What an optimal P, Q and G certificate looks like

Example 1: hypofluorous acid, in cc-pVDZ

Hypofluorous acid (FHO, SMILES OF). Its nuclei are fixed at these points, in Å:
O 0.122 0.672 0
F −0.02 −0.706 0
H −0.801 0.975 0
We keep 14 electrons in 31 localized RHF/cc-pVDZ orbitals, and freeze 4 core electrons. Filled in Hartree–Fock: 1 = sp(O), 2 = pz(O), 3 = σ(O–F), 4 = σ(O–H), 5 = s(F), 6 = p(F), 7 = pz(F). Empty: 8 = σ*(O–F), 9 = σ*(O–H). Outer (empty, and beyond the valence shells): 10–18 = s, px, py, pz, dxy, dyz, dz², dxz, dx²−y² on O; 19–27 = s, px, py, pz, dxy, dyz, dz², dxz, dx²−y² on F; 28–31 = s, px, py, pz on H.

H is the Hamiltonian in these orbitals, defined by its integrals rounded to doubles, and E₀ is its lowest singlet energy, in this finite basis and not the continuum. Energies are in millihartree, measured from the Hartree–Fock energy, rounded to −174.74663 hartree. Hartree–Fock means the solution that our iterations reach, which need not be the lowest. Bounds are proved, rounding errors included, and other numbers are only computed. The bounds are rounded outwards, and the windows between them come from the printed numbers. A solve can stop short of its optimum, usually by under 0.1 millihartree, so two solves of the same program can differ slightly.

A lower bound L comes from a semidefinite program that writes H − L as a sum of squares, plus terms that vanish at this electron number and spin. The P, Q and G conditions supply the squares O†O in which O is a sum of terms a_p a_q (P), of terms a†_p a†_q (Q), or of terms a†_p a_q and a constant (G).

An upper bound comes from a trial state, for which we try two or more choices of orbitals and starting point, suggested by a rough solve of a larger program that also has squares of cubic operators, and keep the most promising. Apart from the bound, we compute the state's second-order perturbation correction, from a random sample of its terms if there are too many to sum.

A selected-CI trial state of about 1 million determinants in localized orbitals gives E₀ ≤ −401.5, and second-order perturbation theory would lower its energy by 2.6. P, Q and G give E₀ ≥ −500.6, so the window between the bounds is 99.1 wide.

Each condition splits into blocks by the spin of O. Singlet P has the terms b(p,q) = (a_p↑ a_q↓ + a_q↑ a_p↓)/√2 and b(p,p) = a_p↑ a_p↓, and singlet Q has their adjoints. Singlet G has e(p,q) = (a†_p↑ a_q↑ + a†_p↓ a_q↓)/√2. For a triplet block we show one spin component, which carries the weight of all three. Every term of G has its Hartree–Fock mean subtracted. A block's weight is the sum of its squared coefficients, its rank counts its orthogonal squares that weigh over 1 millihartree, and its slack is the mean of its squares in the trial state. The slacks add up to the window, apart from rounding. A spin multiplet of squares counts once in the rank, and in full in the weight.
block | rank | weight | slack
singlet P | 286 | 46000 | 18.21
triplet P | 226 | 110000 | 16.29
singlet Q | 20 | 2600 | 4.97
triplet Q | 3 | 470 | 1.69
singlet G | 172 | 76000 | 40.04
triplet G | 111 | 38000 | 17.84

Let Z be a block's Gram matrix, so that its squares sum to Σ Z_AB A†B over its terms A and B. A term's weight is Z_AA. Completing the square on A splits off Z_AA O†O, with O = Σ_B (Z_AB/Z_AA) B. The bound is tight only if O nearly annihilates the ground state. If Hartree–Fock dominates that state, O is built mostly of terms that annihilate Hartree–Fock, and uses the other terms X to cancel what correlation leaves. If X is nearly orthogonal to the rest of those, its best coefficient is about −Σ_B c_B ⟨X†B⟩/⟨X†X⟩, where the c_B are the coefficients of the terms that annihilate Hartree–Fock. Below, means are in the trial state, in thousandths.

Singlet P. Here are some of its heaviest terms.
term | orbitals | weight
b(26,26) | outer dxz(F) | 700
b(25,25) | outer dz²(F) | 680
b(27,27) | outer dx²−y²(F) | 660
b(23,23) | outer dxy(F) | 650
b(24,24) | outer dyz(F) | 640
b(27,25) | outer dx²−y²(F) and outer dz²(F) | 580
b(25,23) | outer dz²(F) and outer dxy(F) | 560
b(29,29) | outer px(H) | 550

Complete the square on b(26,26). The largest term of O that doesn't annihilate Hartree–Fock is X = b(5,5), for s(F), with ⟨X†X⟩ = 985. The largest that do are these.
term B | orbitals | coefficient | ⟨B†B⟩ | ⟨X†B⟩
b(26,26) | outer dxz(F) | 1.00 | 0.55 | −8
b(25,25) | outer dz²(F) | 0.78 | 0.52 | −9
b(27,25) | outer dx²−y²(F) and outer dz²(F) | −0.53 | 0.16 | −1
b(27,27) | outer dx²−y²(F) | 0.35 | 0.38 | −9
b(24,24) | outer dyz(F) | 0.32 | 0.39 | −10
b(23,23) | outer dxy(F) | 0.32 | 0.39 | −10
These suggest −(−1.00·8 − 0.78·9 + 0.53·1 − 0.35·9 − 0.32·10 − 0.32·10)/985 = 0.024 for the coefficient of X, and the certificate has 0.084.
With only the terms that annihilate Hartree–Fock, ⟨O†O⟩ would be 4.5. With all its terms it is 4.0.

Complete the square on b(29,29). The largest term of O that doesn't annihilate Hartree–Fock is X = b(4,4), for σ(O–H), with ⟨X†X⟩ = 977. The largest that do are these.
term B | orbitals | coefficient | ⟨B†B⟩ | ⟨X†B⟩
b(29,29) | outer px(H) | 1.00 | 0.11 | −10
b(28,9) | outer s(H) and σ*(O–H) | 0.23 | 0.58 | −20
b(29,9) | outer px(H) and σ*(O–H) | 0.22 | 0.068 | 4
b(9,9) | σ*(O–H) | 0.22 | 7.0 | −72
b(28,28) | outer s(H) | 0.14 | 0.22 | −13
b(31,31) | outer pz(H) | 0.11 | 0.28 | −14
b(30,30) | outer py(H) | 0.11 | 0.24 | −14
These suggest −(−1.00·10 − 0.23·20 + 0.22·4 − 0.22·72 − 0.14·13 − 0.11·14 − 0.11·14)/977 = 0.035 for the coefficient of X, and the certificate has 0.048.
With only the terms that annihilate Hartree–Fock, ⟨O†O⟩ would be 1.6. With all its terms it is 0.15.

Triplet P. Here are some of its heaviest terms.
term | orbitals | weight
a25↑ a7↑ | outer dz²(F) and pz(F) | 2400
a24↑ a7↑ | outer dyz(F) and pz(F) | 2300
a23↑ a6↑ | outer dxy(F) and p(F) | 2200
a29↑ a4↑ | outer px(H) and σ(O–H) | 2200
a26↑ a7↑ | outer dxz(F) and pz(F) | 2100
a26↑ a6↑ | outer dxz(F) and p(F) | 2100
a27↑ a6↑ | outer dx²−y²(F) and p(F) | 2000
a16↑ a2↑ | outer dz²(O) and pz(O) | 2000

Complete the square on a25↑ a7↑. Its largest terms are these.
term B | orbitals | coefficient | ⟨B†B⟩
a25↑ a7↑ | outer dz²(F) and pz(F) | 1.00 | 0.46
a26↑ a6↑ | outer dxz(F) and p(F) | −0.46 | 0.68
a24↑ a3↑ | outer dyz(F) and σ(O–F) | −0.32 | 1.1
a19↑ a7↑ | outer s(F) and pz(F) | −0.16 | 3.1
a24↑ a5↑ | outer dyz(F) and s(F) | 0.10 | 1.3
a22↑ a5↑ | outer pz(F) and s(F) | −0.10 | 6.6
a24↑ a8↑ | outer dyz(F) and σ*(O–F) | 0.09 | 0.14
With only the terms that annihilate Hartree–Fock, ⟨O†O⟩ would be 0.24. With all its terms it is 0.24.

Complete the square on a24↑ a7↑. Its largest terms are these.
term B | orbitals | coefficient | ⟨B†B⟩
a24↑ a7↑ | outer dyz(F) and pz(F) | 1.00 | 0.53
a25↑ a3↑ | outer dz²(F) and σ(O–F) | 0.46 | 1.2
a25↑ a5↑ | outer dz²(F) and s(F) | −0.16 | 1.3
a21↑ a5↑ | outer py(F) and s(F) | −0.11 | 2.1
a25↑ a8↑ | outer dz²(F) and σ*(O–F) | −0.11 | 0.065
a19↑ a3↑ | outer s(F) and σ(O–F) | −0.10 | 3.0
With only the terms that annihilate Hartree–Fock, ⟨O†O⟩ would be 0.29. With all its terms it is 0.28.

Singlet Q. Here are some of its heaviest terms.
term | orbitals | weight
b(5,5)† | s(F) | 350
b(1,1)† | sp(O) | 240
b(6,5)† | p(F) and s(F) | 230
b(4,4)† | σ(O–H) | 230
b(7,5)† | pz(F) and s(F) | 220
b(3,3)† | σ(O–F) | 190
b(6,6)† | p(F) | 190
b(7,7)† | pz(F) | 190

Complete the square on b(5,5)†. The largest term of O that doesn't annihilate Hartree–Fock is X = b(8,8)†, for σ*(O–F), with ⟨X†X⟩ = 949. The largest that do are these.
term B | orbitals | coefficient | ⟨B†B⟩ | ⟨X†B⟩
b(5,5)† | s(F) | 1.00 | 2.4 | −25
b(6,6)† | p(F) | 0.41 | 3.8 | −19
b(7,7)† | pz(F) | 0.40 | 3.8 | −20
b(3,3)† | σ(O–F) | 0.16 | 21.5 | −134
b(8,3)† | σ*(O–F) and σ(O–F) | −0.15 | 18.7 | −21
b(19,5)† | outer s(F) and s(F) | −0.08 | 9.5 | 0
b(21,5)† | outer py(F) and s(F) | 0.05 | 8.3 | −1
These suggest −(−1.00·25 − 0.41·19 − 0.40·20 − 0.16·134 + 0.15·21 − 0.05·1)/949 = 0.062 for the coefficient of X, and the certificate has 0.080.
With only the terms that annihilate Hartree–Fock, ⟨O†O⟩ would be 9.7. With all its terms it is 3.5.

Triplet Q. Here are some of its heaviest terms.
term | orbitals | weight
a†8↑ a†3↑ | σ*(O–F) and σ(O–F) | 300
a†7↑ a†6↑ | pz(F) and p(F) | 77
a†9↑ a†4↑ | σ*(O–H) and σ(O–H) | 17

Complete the square on a†8↑ a†3↑. The largest term of O that doesn't annihilate Hartree–Fock is X = a†21↑ a†8↑, for outer py(F) and σ*(O–F), with ⟨X†X⟩ = 958. The largest that do are these.
term B | orbitals | coefficient | ⟨B†B⟩ | ⟨X†B⟩
a†8↑ a†3↑ | σ*(O–F) and σ(O–F) | 1.00 | 7.2 | −13
a†9↑ a†4↑ | σ*(O–H) and σ(O–H) | 0.24 | 6.1 | 0
a†27↑ a†5↑ | outer dx²−y²(F) and s(F) | 0.15 | 8.3 | 0
a†21↑ a†3↑ | outer py(F) and σ(O–F) | 0.14 | 33.9 | −12
a†19↑ a†5↑ | outer s(F) and s(F) | 0.13 | 6.0 | 0
These suggest −(−1.00·13 − 0.14·12)/958 = 0.015 for the coefficient of X, and the certificate has 0.016.
With only the terms that annihilate Hartree–Fock, ⟨O†O⟩ would be 5.9. With all its terms it is 5.5.

Singlet G. Here are some of its heaviest terms.
term | orbitals | weight
e(7,25) | outer dz²(F) → pz(F) | 1400
e(7,24) | outer dyz(F) → pz(F) | 1300
e(4,29) | outer px(H) → σ(O–H) | 1200
e(7,26) | outer dxz(F) → pz(F) | 1200
e(6,26) | outer dxz(F) → p(F) | 1200
e(6,27) | outer dx²−y²(F) → p(F) | 1200
e(2,16) | outer dz²(O) → pz(O) | 1100
e(2,15) | outer dyz(O) → pz(O) | 1000

Complete the square on e(7,25). The largest term of O that doesn't annihilate Hartree–Fock is X = e(25,7), for pz(F) → outer dz²(F), with ⟨X†X⟩ = 989. The largest that do are these.
term B | orbitals | coefficient | ⟨B†B⟩ | ⟨X†B⟩
e(7,25) | outer dz²(F) → pz(F) | 1.00 | 1.6 | −20
e(6,26) | outer dxz(F) → p(F) | 0.86 | 1.3 | −25
e(3,24) | outer dyz(F) → σ(O–F) | 0.58 | 0.77 | −17
e(5,22) | outer pz(F) → s(F) | −0.25 | 0.39 | 9
e(5,24) | outer dyz(F) → s(F) | −0.22 | 0.21 | 7
e(5,7) | pz(F) → s(F) | 0.20 | 9.1 | 1
e(8,24) | outer dyz(F) → σ*(O–F) | −0.20 | 1.6 | 0
These suggest −(−1.00·20 − 0.86·25 − 0.58·17 − 0.25·9 − 0.22·7 + 0.20·1)/989 = 0.056 for the coefficient of X, and the certificate has 0.068.
With only the terms that annihilate Hartree–Fock, ⟨O†O⟩ would be 8.7. With all its terms it is 0.75.

Complete the square on e(6,27). The largest term of O that doesn't annihilate Hartree–Fock is X = e(26,7), for pz(F) → outer dxz(F), with ⟨X†X⟩ = 989. The largest that do are these.
term B | orbitals | coefficient | ⟨B†B⟩ | ⟨X†B⟩
e(6,27) | outer dx²−y²(F) → p(F) | 1.00 | 1.2 | −19
e(7,26) | outer dxz(F) → pz(F) | 0.73 | 1.3 | −15
e(3,23) | outer dxy(F) → σ(O–F) | 0.68 | 0.79 | −13
e(5,23) | outer dxy(F) → s(F) | −0.29 | 0.21 | 6
e(6,25) | outer dz²(F) → p(F) | −0.27 | 0.52 | 18
e(5,20) | outer px(F) → s(F) | −0.25 | 0.40 | 8
e(8,23) | outer dxy(F) → σ*(O–F) | −0.23 | 1.6 | 0
e(5,6) | p(F) → s(F) | 0.22 | 9.1 | 0
These suggest −(−1.00·19 − 0.73·15 − 0.68·13 − 0.29·6 − 0.27·18 − 0.25·8)/989 = 0.048 for the coefficient of X, and the certificate has 0.059.
With only the terms that annihilate Hartree–Fock, ⟨O†O⟩ would be 8.7. With all its terms it is 0.78.

Triplet G. Here are some of its heaviest terms.
term | orbitals | weight
a†4↓ a29↑ | outer px(H) → σ(O–H) | 1100
a†7↓ a25↑ | outer dz²(F) → pz(F) | 960
a†6↓ a23↑ | outer dxy(F) → p(F) | 860
a†7↓ a24↑ | outer dyz(F) → pz(F) | 860
a†7↓ a26↑ | outer dxz(F) → pz(F) | 850
a†6↓ a26↑ | outer dxz(F) → p(F) | 840
a†2↓ a16↑ | outer dz²(O) → pz(O) | 800
a†4↓ a31↑ | outer pz(H) → σ(O–H) | 730

Complete the square on a†4↓ a29↑. The largest term of O that doesn't annihilate Hartree–Fock is X = a†29↓ a4↑, for σ(O–H) → outer px(H), with ⟨X†X⟩ = 984. The largest that do are these.
term B | orbitals | coefficient | ⟨B†B⟩ | ⟨X†B⟩
a†4↓ a29↑ | outer px(H) → σ(O–H) | 1.00 | 0.22 | 10
a†1↓ a29↑ | outer px(H) → sp(O) | −0.19 | 0.039 | −1
a†2↓ a31↑ | outer pz(H) → pz(O) | 0.15 | 0.19 | 1
a†4↓ a30↑ | outer py(H) → σ(O–H) | −0.14 | 0.40 | 1
a†4↓ a28↑ | outer s(H) → σ(O–H) | −0.13 | 0.52 | −6
These suggest −(1.00·10 + 0.19·1 + 0.15·1 − 0.14·1 + 0.13·6)/984 = −0.011 for the coefficient of X, and the certificate has −0.014.
With only the terms that annihilate Hartree–Fock, ⟨O†O⟩ would be 0.34. With all its terms it is 0.07.

Complete the square on a†6↓ a23↑. The largest term of O that doesn't annihilate Hartree–Fock is X = a†8↓ a5↑, for s(F) → σ*(O–F), with ⟨X†X⟩ = 955. The largest that do are these.
term B | orbitals | coefficient | ⟨B†B⟩ | ⟨X†B⟩
a†6↓ a23↑ | outer dxy(F) → p(F) | 1.00 | 0.42 | −6
a†7↓ a24↑ | outer dyz(F) → pz(F) | 0.79 | 0.42 | −6
a†3↓ a27↑ | outer dx²−y²(F) → σ(O–F) | −0.70 | 0.21 | 4
a†3↓ a25↑ | outer dz²(F) → σ(O–F) | −0.27 | 0.18 | 2
a†5↓ a27↑ | outer dx²−y²(F) → s(F) | 0.26 | 0.34 | −7
a†5↓ a21↑ | outer py(F) → s(F) | −0.18 | 0.60 | 5
a†8↓ a27↑ | outer dx²−y²(F) → σ*(O–F) | 0.18 | 1.2 | −1
a†3↓ a19↑ | outer s(F) → σ(O–F) | −0.15 | 0.68 | 18
These suggest −(−1.00·6 − 0.79·6 − 0.70·4 − 0.27·2 − 0.26·7 − 0.18·5 − 0.18·1 − 0.15·18)/955 = 0.021 for the coefficient of X, and the certificate has 0.049.
With only the terms that annihilate Hartree–Fock, ⟨O†O⟩ would be 1.8. With all its terms it is 1.3.

Example 2: the hydroperoxide ion, in cc-pVDZ

The definitions and methods carry over from above, with every symbol now referring to this example.

The hydroperoxide ion (HO₂⁻, SMILES O[O-], with its heavy atoms numbered from the left). Its nuclei are fixed at these points, in Å:
O1 0.119 0.667 0
O2 −0.018 −0.783 0
H −0.807 0.93 0
We keep 14 electrons in 31 localized RHF/cc-pVDZ orbitals, and freeze 4 core electrons. Filled in Hartree–Fock: 1 = sp(O1), 2 = pz(O1), 3 = σ(O1–O2), 4 = σ(O1–H), 5 = s(O2), 6 = p(O2), 7 = pz(O2). Empty: 8 = σ*(O1–O2), 9 = σ*(O1–H). Outer (empty, and beyond the valence shells): 10–18 = s, px, py, pz, dxy, dyz, dz², dxz, dx²−y² on O1; 19–27 = s, px, py, pz, dxy, dyz, dz², dxz, dx²−y² on O2; 28–31 = s, px, py, pz on H.

Energies are in millihartree, measured from the Hartree–Fock energy, rounded to −150.13971 hartree.

A selected-CI trial state of about 1 million determinants in localized orbitals gives E₀ ≤ −390.9, and second-order perturbation theory would lower its energy by 3.2. P, Q and G give E₀ ≥ −495.3, so the window between the bounds is 104.4 wide.

block | rank | weight | slack
singlet P | 290 | 40000 | 18.68
triplet P | 227 | 93000 | 16.45
singlet Q | 19 | 2000 | 4.91
triplet Q | 2 | 390 | 1.63
singlet G | 166 | 66000 | 43.72
triplet G | 107 | 33000 | 18.93

Singlet P. Here are some of its heaviest terms.
term | orbitals | weight
b(26,26) | outer dxz(O2) | 520
b(27,27) | outer dx²−y²(O2) | 510
b(25,25) | outer dz²(O2) | 500
b(18,18) | outer dx²−y²(O1) | 500
b(14,14) | outer dxy(O1) | 500
b(17,17) | outer dxz(O1) | 490
b(16,16) | outer dz²(O1) | 480
b(23,23) | outer dxy(O2) | 470

Complete the square on b(26,26). The largest term of O that doesn't annihilate Hartree–Fock is X = b(5,5), for s(O2), with ⟨X†X⟩ = 981. The largest that do are these.
term B | orbitals | coefficient | ⟨B†B⟩ | ⟨X†B⟩
b(26,26) | outer dxz(O2) | 1.00 | 0.70 | −10
b(25,25) | outer dz²(O2) | 0.78 | 0.65 | −10
b(27,25) | outer dx²−y²(O2) and outer dz²(O2) | −0.54 | 0.18 | 0
b(27,27) | outer dx²−y²(O2) | 0.34 | 0.42 | −10
b(23,23) | outer dxy(O2) | 0.30 | 0.44 | −11
b(24,24) | outer dyz(O2) | 0.30 | 0.45 | −11
b(27,5) | outer dx²−y²(O2) and s(O2) | 0.09 | 1.2 | −5
These suggest −(−1.00·10 − 0.78·10 − 0.34·10 − 0.30·11 − 0.30·11 − 0.09·5)/981 = 0.029 for the coefficient of X, and the certificate has 0.097.
With only the terms that annihilate Hartree–Fock, ⟨O†O⟩ would be 5.8. With all its terms it is 4.9.

Complete the square on b(23,23). The largest term of O that doesn't annihilate Hartree–Fock is X = b(5,5), for s(O2), with ⟨X†X⟩ = 981. The largest that do are these.
term B | orbitals | coefficient | ⟨B†B⟩ | ⟨X†B⟩
b(23,23) | outer dxy(O2) | 1.00 | 0.44 | −11
b(27,27) | outer dx²−y²(O2) | 0.92 | 0.42 | −10
b(26,26) | outer dxz(O2) | 0.34 | 0.70 | −10
b(24,24) | outer dyz(O2) | 0.32 | 0.45 | −11
b(27,8) | outer dx²−y²(O2) and σ*(O1–O2) | −0.20 | 0.68 | 12
b(20,20) | outer px(O2) | 0.14 | 2.9 | −11
b(25,25) | outer dz²(O2) | 0.13 | 0.65 | −10
b(8,8) | σ*(O1–O2) | 0.11 | 22.4 | −40
These suggest −(−1.00·11 − 0.92·10 − 0.34·10 − 0.32·11 − 0.20·12 − 0.14·11 − 0.13·10 − 0.11·40)/981 = 0.037 for the coefficient of X, and the certificate has 0.098.
With only the terms that annihilate Hartree–Fock, ⟨O†O⟩ would be 5.8. With all its terms it is 4.0.

Triplet P. Here are some of its heaviest terms.
term | orbitals | weight
a29↑ a4↑ | outer px(H) and σ(O1–H) | 2100
a25↑ a7↑ | outer dz²(O2) and pz(O2) | 1900
a16↑ a2↑ | outer dz²(O1) and pz(O1) | 1800
a24↑ a7↑ | outer dyz(O2) and pz(O2) | 1800
a23↑ a6↑ | outer dxy(O2) and p(O2) | 1800
a26↑ a7↑ | outer dxz(O2) and pz(O2) | 1700
a26↑ a6↑ | outer dxz(O2) and p(O2) | 1700
a17↑ a2↑ | outer dxz(O1) and pz(O1) | 1600

Complete the square on a29↑ a4↑. Its largest terms are these.
term B | orbitals | coefficient | ⟨B†B⟩
a29↑ a4↑ | outer px(H) and σ(O1–H) | 1.00 | 0.13
a29↑ a1↑ | outer px(H) and sp(O1) | −0.17 | 0.34
a18↑ a4↑ | outer dx²−y²(O1) and σ(O1–H) | −0.16 | 1.1
a28↑ a4↑ | outer s(H) and σ(O1–H) | −0.15 | 0.59
a17↑ a2↑ | outer dxz(O1) and pz(O1) | 0.15 | 0.71
a16↑ a4↑ | outer dz²(O1) and σ(O1–H) | 0.14 | 1.6
With only the terms that annihilate Hartree–Fock, ⟨O†O⟩ would be 0.03. With all its terms it is 0.03.

Complete the square on a26↑ a6↑. Its largest terms are these.
term B | orbitals | coefficient | ⟨B†B⟩
a26↑ a6↑ | outer dxz(O2) and p(O2) | 1.00 | 0.84
a27↑ a7↑ | outer dx²−y²(O2) and pz(O2) | 0.59 | 1.5
a25↑ a7↑ | outer dz²(O2) and pz(O2) | −0.52 | 0.54
a19↑ a7↑ | outer s(O2) and pz(O2) | −0.12 | 3.7
a24↑ a3↑ | outer dyz(O2) and σ(O1–O2) | −0.11 | 1.5
a22↑ a5↑ | outer pz(O2) and s(O2) | −0.08 | 8.0
a23↑ a7↑ | outer dxy(O2) and pz(O2) | −0.07 | 1.8
a24↑ a6↑ | outer dyz(O2) and p(O2) | −0.05 | 1.8
With only the terms that annihilate Hartree–Fock, ⟨O†O⟩ would be 0.33. With all its terms it is 0.33.

Singlet Q. Here are some of its heaviest terms.
term | orbitals | weight
b(1,1)† | sp(O1) | 250
b(4,4)† | σ(O1–H) | 250
b(5,5)† | s(O2) | 200
b(3,3)† | σ(O1–O2) | 180
b(2,2)† | pz(O1) | 130
b(6,5)† | p(O2) and s(O2) | 130
b(7,5)† | pz(O2) and s(O2) | 120
b(2,1)† | pz(O1) and sp(O1) | 120

Complete the square on b(1,1)†. The largest term of O that doesn't annihilate Hartree–Fock is X = b(8,8)†, for σ*(O1–O2), with ⟨X†X⟩ = 953. The largest that do are these.
term B | orbitals | coefficient | ⟨B†B⟩ | ⟨X†B⟩
b(1,1)† | sp(O1) | 1.00 | 5.0 | −19
b(2,2)† | pz(O1) | 0.32 | 5.2 | −16
b(4,4)† | σ(O1–H) | 0.16 | 9.4 | −8
b(4,1)† | σ(O1–H) and sp(O1) | 0.12 | 2.7 | −4
b(8,3)† | σ*(O1–O2) and σ(O1–O2) | 0.12 | 20.5 | 31
b(3,3)† | σ(O1–O2) | 0.12 | 16.7 | −116
b(4,3)† | σ(O1–H) and σ(O1–O2) | −0.11 | 3.4 | 14
These suggest −(−1.00·19 − 0.32·16 − 0.16·8 − 0.12·4 + 0.12·31 − 0.12·116 − 0.11·14)/953 = 0.039 for the coefficient of X, and the certificate has 0.056.
With only the terms that annihilate Hartree–Fock, ⟨O†O⟩ would be 9.6. With all its terms it is 3.5.

Triplet Q. Here are some of its heaviest terms.
term | orbitals | weight
a†8↑ a†3↑ | σ*(O1–O2) and σ(O1–O2) | 230
a†7↑ a†6↑ | pz(O2) and p(O2) | 92
a†9↑ a†4↑ | σ*(O1–H) and σ(O1–H) | 21

Complete the square on a†8↑ a†3↑. The largest term of O that doesn't annihilate Hartree–Fock is X = a†12↑ a†8↑, for outer py(O1) and σ*(O1–O2), with ⟨X†X⟩ = 962. The largest that do are these.
term B | orbitals | coefficient | ⟨B†B⟩ | ⟨X†B⟩
a†8↑ a†3↑ | σ*(O1–O2) and σ(O1–O2) | 1.00 | 7.9 | 12
a†9↑ a†4↑ | σ*(O1–H) and σ(O1–H) | 0.30 | 6.2 | 0
a†27↑ a†5↑ | outer dx²−y²(O2) and s(O2) | 0.14 | 10.9 | 0
a†12↑ a†3↑ | outer py(O1) and σ(O1–O2) | 0.11 | 29.5 | 18
a†19↑ a†5↑ | outer s(O2) and s(O2) | 0.09 | 8.0 | 0
a†13↑ a†2↑ | outer pz(O1) and pz(O1) | −0.09 | 6.4 | 0
a†25↑ a†5↑ | outer dz²(O2) and s(O2) | 0.08 | 11.0 | 0
a†18↑ a†1↑ | outer dx²−y²(O1) and sp(O1) | −0.08 | 11.9 | 0
These suggest −(1.00·12 + 0.11·18)/962 = −0.015 for the coefficient of X, and the certificate has −0.016.
With only the terms that annihilate Hartree–Fock, ⟨O†O⟩ would be 7.2. With all its terms it is 6.8.

Singlet G. Here are some of its heaviest terms.
term | orbitals | weight
e(4,29) | outer px(H) → σ(O1–H) | 1300
e(2,16) | outer dz²(O1) → pz(O1) | 1100
e(7,25) | outer dz²(O2) → pz(O2) | 1000
e(2,17) | outer dxz(O1) → pz(O1) | 970
e(2,15) | outer dyz(O1) → pz(O1) | 950
e(7,24) | outer dyz(O2) → pz(O2) | 950
e(6,23) | outer dxy(O2) → p(O2) | 950
e(7,26) | outer dxz(O2) → pz(O2) | 910

Complete the square on e(4,29). The largest term of O that doesn't annihilate Hartree–Fock is X = e(9,4), for σ(O1–H) → σ*(O1–H), with ⟨X†X⟩ = 983. The largest that do are these.
term B | orbitals | coefficient | ⟨B†B⟩ | ⟨X†B⟩
e(4,29) | outer px(H) → σ(O1–H) | 1.00 | 0.44 | 0
e(4,28) | outer s(H) → σ(O1–H) | −0.22 | 1.0 | −11
e(4,9) | σ*(O1–H) → σ(O1–H) | −0.18 | 14.6 | −79
e(2,31) | outer pz(H) → pz(O1) | 0.13 | 1.3 | 23
e(1,29) | outer px(H) → sp(O1) | −0.12 | 0.23 | 11
These suggest −(0.22·11 + 0.18·79 + 0.13·23 − 0.12·11)/983 = −0.019 for the coefficient of X, and the certificate has −0.031.
With only the terms that annihilate Hartree–Fock, ⟨O†O⟩ would be 3.3. With all its terms it is 0.21.

Complete the square on e(2,17). The largest term of O that doesn't annihilate Hartree–Fock is X = e(17,2), for pz(O1) → outer dxz(O1), with ⟨X†X⟩ = 986. The largest that do are these.
term B | orbitals | coefficient | ⟨B†B⟩ | ⟨X†B⟩
e(2,17) | outer dxz(O1) → pz(O1) | 1.00 | 1.9 | −17
e(3,14) | outer dxy(O1) → σ(O1–O2) | −0.45 | 1.1 | 14
e(4,16) | outer dz²(O1) → σ(O1–H) | 0.44 | 0.43 | −12
e(1,16) | outer dz²(O1) → sp(O1) | −0.42 | 0.38 | 11
e(4,18) | outer dx²−y²(O1) → σ(O1–H) | −0.40 | 0.90 | 12
These suggest −(−1.00·17 − 0.45·14 − 0.44·12 − 0.42·11 − 0.40·12)/986 = 0.039 for the coefficient of X, and the certificate has 0.061.
With only the terms that annihilate Hartree–Fock, ⟨O†O⟩ would be 10.7. With all its terms it is 1.2.

Triplet G. Here are some of its heaviest terms.
term | orbitals | weight
a†4↓ a29↑ | outer px(H) → σ(O1–H) | 1100
a†2↓ a16↑ | outer dz²(O1) → pz(O1) | 760
a†7↓ a25↑ | outer dz²(O2) → pz(O2) | 740
a†4↓ a30↑ | outer py(H) → σ(O1–H) | 730
a†4↓ a31↑ | outer pz(H) → σ(O1–H) | 710
a†7↓ a24↑ | outer dyz(O2) → pz(O2) | 690
a†2↓ a17↑ | outer dxz(O1) → pz(O1) | 670
a†6↓ a26↑ | outer dxz(O2) → p(O2) | 660

Complete the square on a†4↓ a29↑. The largest term of O that doesn't annihilate Hartree–Fock is X = a†29↓ a4↑, for σ(O1–H) → outer px(H), with ⟨X†X⟩ = 982. The largest that do are these.
term B | orbitals | coefficient | ⟨B†B⟩ | ⟨X†B⟩
a†4↓ a29↑ | outer px(H) → σ(O1–H) | 1.00 | 0.25 | 10
a†1↓ a29↑ | outer px(H) → sp(O1) | −0.16 | 0.039 | −1
a†4↓ a28↑ | outer s(H) → σ(O1–H) | −0.12 | 0.61 | −6
a†9↓ a29↑ | outer px(H) → σ*(O1–H) | 0.12 | 0.41 | 0
a†2↓ a31↑ | outer pz(H) → pz(O1) | 0.12 | 0.21 | 2
a†1↓ a18↑ | outer dx²−y²(O1) → sp(O1) | 0.11 | 0.53 | 0
a†1↓ a16↑ | outer dz²(O1) → sp(O1) | −0.11 | 0.34 | 0
These suggest −(1.00·10 + 0.16·1 + 0.12·6 + 0.12·2)/982 = −0.011 for the coefficient of X, and the certificate has −0.015.
With only the terms that annihilate Hartree–Fock, ⟨O†O⟩ would be 0.33. With all its terms it is 0.10.

Complete the square on a†2↓ a16↑. The largest term of O that doesn't annihilate Hartree–Fock is X = a†16↓ a2↑, for pz(O1) → outer dz²(O1), with ⟨X†X⟩ = 985. The largest that do are these.
term B | orbitals | coefficient | ⟨B†B⟩ | ⟨X†B⟩
a†2↓ a16↑ | outer dz²(O1) → pz(O1) | 1.00 | 0.71 | 22
a†3↓ a15↑ | outer dyz(O1) → σ(O1–O2) | −0.59 | 0.29 | 3
a†4↓ a17↑ | outer dxz(O1) → σ(O1–H) | −0.55 | 0.28 | 2
a†1↓ a17↑ | outer dxz(O1) → sp(O1) | 0.50 | 0.42 | −2
a†2↓ a10↑ | outer s(O1) → pz(O1) | −0.25 | 0.74 | 1
a†1↓ a13↑ | outer pz(O1) → sp(O1) | −0.22 | 1.2 | −3
a†1↓ a15↑ | outer dyz(O1) → sp(O1) | 0.21 | 0.43 | −1
a†4↓ a15↑ | outer dyz(O1) → σ(O1–H) | 0.16 | 0.22 | −1
These suggest −(1.00·22 − 0.59·3 − 0.55·2 − 0.50·2 − 0.25·1 + 0.22·3 − 0.21·1 − 0.16·1)/985 = −0.018 for the coefficient of X, and the certificate has −0.029.
With only the terms that annihilate Hartree–Fock, ⟨O†O⟩ would be 1.6. With all its terms it is 0.54.